The best order of 6 unequal ions on a ring

6 classical particles move on a circle of radius 1: 1 of kind A (charge q = 1), 1 of kind B (charge q = 2), 1 of kind C (charge q = 3), 2 of kind D (charge q = 6) and 1 of kind E (charge q = 9). A pair at chord distance r adds qq′/r. Find the order in the ground state, and enclose its energy E₀.

Bounds, including the cost of other orders, are rounded outwards (lower ones down, upper ones up), and the closest rival's energy down and its slack up. Percentages come from the printed bounds.

Clusters first. Each pair is best off diametrically opposite, which gives AB 1 × 1, AC 1 × 1.5, AD 2 × 3, AE 1 × 4.5, BC 1 × 3, BD 2 × 6, BE 1 × 9, CD 2 × 9, CE 1 × 13.5, DD 1 × 18, DE 2 × 27. So E₀ ≥ 140.5. The sum of a triple's three such pair energies has the minimum (certified as below) ABC 6.228 (×1), ABD 11.073 (×2), ABE 15.824 (×1), ACD 14.895 (×2), ACE 21.231 (×1), ADD 26.110 (×1), ADE 37.140 (×2), BCD 20.409 (×2), BCE 28.524 (×1), BDD 33.750 (×1), BDE 46.755 (×2), CDD 41.122 (×1), CDE 56.052 (×2), DDE 82.851 (×1). Each pair lies in 4 triples, and dividing the total by 4 gives E₀ ≥ 157.07. The 15 clusters of 4, divided by 6, give 170.45. The 6 clusters of 5, divided by 4, give 182.01.

In a fixed cyclic order a pair's angle θ stays between 0 and 2π, and with r = 2 sin(θ/2) its energy has a second derivative of at least (1/8)qq′. Under shifts δ with Σqδ = 0, the pairs' Taylor terms ½ × (1/8)qq′(δ − δ′)² add up to (27/16)Σqδ², as Σq = 27. So trial angles with net torques G (per radian) bound their whole order by E ≥ E_trial − Σ (4/27)G²/q. Take ADCDBE at 0, 50.1, 113, 175.7, 233, 300.6 degrees. For each later particle, a row gives the distance, the pair energy and the torque on that particle, each calculated from the angles.
A₁ | 0.847, 7.085348, 7.58 | 1.668, 1.798807, 0.595 | 1.999, 3.002113, 0.056 | 1.79, 1.1174, −0.279 | 0.991, 9.082493, −7.962
D₂ | 1.044, 17.249499, 14.102 | 1.779, 20.23799, 5.2 | 1.999, 6.001922, −0.076 | 1.633, 33.062241, −11.683
C₃ | 1.041, 17.298891, 14.198 | 1.732, 3.464102, 1 | 1.996, 13.529746, −0.449
D₄ | 0.959, 12.514134, 11.452 | 1.773, 30.453158, 7.943
B₅ | 1.113, 16.178449, 12.084
particle | G | slack
A₁ | 0.01 | 1.5×10⁻⁵
D₂ | 0.037 | 3.4×10⁻⁵
C₃ | −0.052 | 0.00013
D₄ | 0.059 | 8.6×10⁻⁵
B₅ | 0.013 | 1.3×10⁻⁵
E₆ | −0.067 | 7.4×10⁻⁵
The rows' pair energies sum to 22.086161 + 76.551652 + 34.292739 + 42.967292 + 16.178449. The minimum for ADCDBE is therefore in [192.07594, 192.07630].

trial for ADCDBE | lower | upper | gap/E₀
equal spacing | 188.1 | 193.0 | 2.6%
equilibrium rounded to 5° | 191.27 | 192.19 | 0.48%
equilibrium rounded to 1° | 192.062 | 192.080 | 0.0094%
equilibrium rounded to 0.1° | 192.07594 | 192.07630 | 0.00019%
Measured from the final upper bound, the cluster bounds leave 27%, 18%, 11% and 5.2%.

The closest rival, ADBECD, taken at 0, 48.6, 105.8, 173.4, 247.9, 311.4, has the torques 0.005, −0.032, 0.04, −0.039, 0.005, 0.02, so it can't go below its energy less its slack, 192.1073 − 0.0002 = 192.1071. Certifying all 30 orders (up to rotation and reflection) at their equilibria, in interval arithmetic, took 0.03 s. The table has the lowest 14 and the highest two.
rank | order | spacings, each to the nearest degree | E, at least
1 | ADCDBE | 50, 63, 63, 57, 68, 59 | 192.07623
2 | ADBECD | 49, 57, 68, 75, 64, 49 | 192.1073
3 | ADBDCE | 50, 56, 56, 63, 75, 59 | 192.1205
4 | ACDDBE | 37, 63, 78, 58, 68, 57 | 192.224
5 | ADDCBE | 50, 78, 62, 43, 66, 60 | 192.271
6 | ACEBDD | 36, 73, 68, 58, 78, 47 | 192.319
7 | ADDBCE | 50, 78, 55, 43, 73, 60 | 192.330
8 | ABDDCE | 31, 56, 78, 64, 74, 57 | 192.341
9 | ABECDD | 31, 66, 74, 64, 78, 47 | 192.391
10 | ACDBDE | 37, 62, 56, 57, 91, 57 | 192.449
11 | ADCBED | 49, 62, 43, 66, 91, 49 | 192.481
12 | ABDCDE | 31, 55, 63, 63, 91, 57 | 192.530
13 | ADBCED | 49, 55, 43, 73, 91, 49 | 192.549
14 | ACDBED | 36, 62, 57, 68, 91, 47 | 192.550
29 | ABCDED | 29, 41, 62, 91, 91, 46 | 193.24
30 | ABDEDC | 29, 54, 91, 91, 61, 34 | 193.32
The first equilibrium's energy is at most 192.07624. So 192.07623 ≤ E₀ ≤ 192.07624, and the ground state is ADCDBE. Any inequivalent order costs at least 0.031 more, about 0.016% of E₀.